How strongly is ⁶⁹Ga⁺–⁴⁰Ar bound?

Let ρ = r/(3.2 Å) > 0 be the scaled separation in ⁶⁹Ga⁺–⁴⁰Ar, and u = 1/ρ. At rotational quantum number J, in cm⁻¹,

H = −B d²/dρ² + BJ(J + 1)u² + V, B = 0.06507, V = −1290u⁴ + 3570u⁶ − 14340u⁸ + 19290u¹⁰ − 10240u¹² + 1970u¹⁴.

B belongs to the reduced mass 25.3 daltons. V was fitted to counterpoise-corrected CCSD(T) energies in a diffuse triple-zeta basis from 2.6 to 7.1 Å (rms error 2% of the depth), so its coefficients are not the true long-range constants. The rounded numbers define H, whose continuum starts at 0.

Bound the lowest energy E at J = 0, and find the highest J at which H has a negative eigenvalue. All claims are about this model, not about experiment.

Bounds, including the tabulated min U and any figure marked "at least" or "at most", are rounded outwards (lower ones down, upper ones up). The percentages below come from the printed numbers.

V is lowest at u = 1.0248 (r = 3.123 Å), so E ≥ −1050.99. The harmonic quantum there is 73.68. For any W(u), H = B(−d/dρ + W)(d/dρ + W) + U at J = 0, with U = V − 0.06507(W² + u² dW/du), so E ≥ min U. The wall 1970u¹⁴ keeps U bounded below only if W has degree at most 7, with a top coefficient of at most 174 in size. With a constant and one power, the bounds and their slack (the distance to the best upper bound below, −1014.5150) are:

W | min U | slack/zero-point energy (36.5)
126 − 123u | −1043 | 78%
126 − 120u² | −1035 | 56%
125 − 118u³ | −1026 | 31%
123 − 113u⁴ | −1018.2 | 10%
86 − 77u⁵ | −1022.5 | 22%
61 − 53.5u⁶ | −1027 | 34%
44 − 37u⁷ | −1031 | 45%

The best of these has U ≈ −984.444 + 518.816u⁴ + 29.412u⁵ + 3570.000u⁶ − 15170.879u⁸ + 19290.000u¹⁰ − 10240.000u¹² + 1970.000u¹⁴, with minima −984.44 at u = 0, −1018.15 at u = 1.02 and −1010.47 at u = 1.27. Each row below adds the power for which the search found the highest bound (the time is for its last solution alone):

added | W | min U | slack | time
u⁷ | 125.063 − 116.9u⁴ + 1.5u⁷ | −1017.8 | 9.0% | 200 ms
u | 37.97633 + 169.8921u − 234.0056u⁴ + 36.9157u⁷ | −1014.5229 | 0.022% | 400 ms
u⁵ | −91.99 + 421.2441u − 728.1801u⁴ + 442.103u⁵ − 32.40096u⁷ | −1014.5168 | 0.0049% | 200 ms

From above, ρ^535 exp(−545.5ρ) has ⟨uⁿ⟩ = 1091ⁿ(1070 − n)!/1070!. Its kinetic energy is 18.1131 and ⟨V⟩ = −1402.1406 + 4068.2980 − 17197.6179 + 24437.7362 − 13755.4999 + 2816.6410, so E ≤ −1014.470. With the same exponential, Ritz's method gives −1014.5147 with ρ^534 to ρ^537 and −1014.5150 with ρ^532 to ρ^541. The dissociation energy of ⁶⁹Ga⁺–⁴⁰Ar thus lies in [1014.5150, 1014.5168] cm⁻¹, at least 96.5% of the well's depth. The harmonic level, min V plus half the quantum or −1014.15, is too high by at least 0.36.

Rotation unbinds the pair once 0.06507J(J + 1) + U/u² ≥ 0 everywhere. With W = 0, V/u² ≥ −1067.071, which rules out J ≥ 128. With W = −73.1059u + 738.0529u² − 1115.71916u³ + 1052.33927u⁴ − 1022.41204u⁵ + 424.42748u⁶ − 25.58708u⁷,

U/u² ≈ −343.0078 + 6925.7864u − 47132.2205u² + 116903.1082u³ − 187903.0292u⁴ + 254874.5216u⁵ − 275851.7252u⁶ + 204105.1770u⁷ − 110570.5751u⁸ + 59977.1084u⁹ − 25366.1568u¹⁰ + 1413.3022u¹¹ + 1927.3988u¹² ≥ −1040.3123,

and 0.06507·126·127 = 1041.25014 rules out J ≥ 126. At J = 125, 60 powers of ρ give an energy of at most −13.9. So the last bound rotational level of ⁶⁹Ga⁺–⁴⁰Ar has J = 125.

Gaps and ratios use the printed bounds unless stated. Intermediate decimals and uncertified values are each rounded from full precision, but the harmonic level uses the printed min V and quantum. The final lower bound is that of the W with 5 adjustable terms.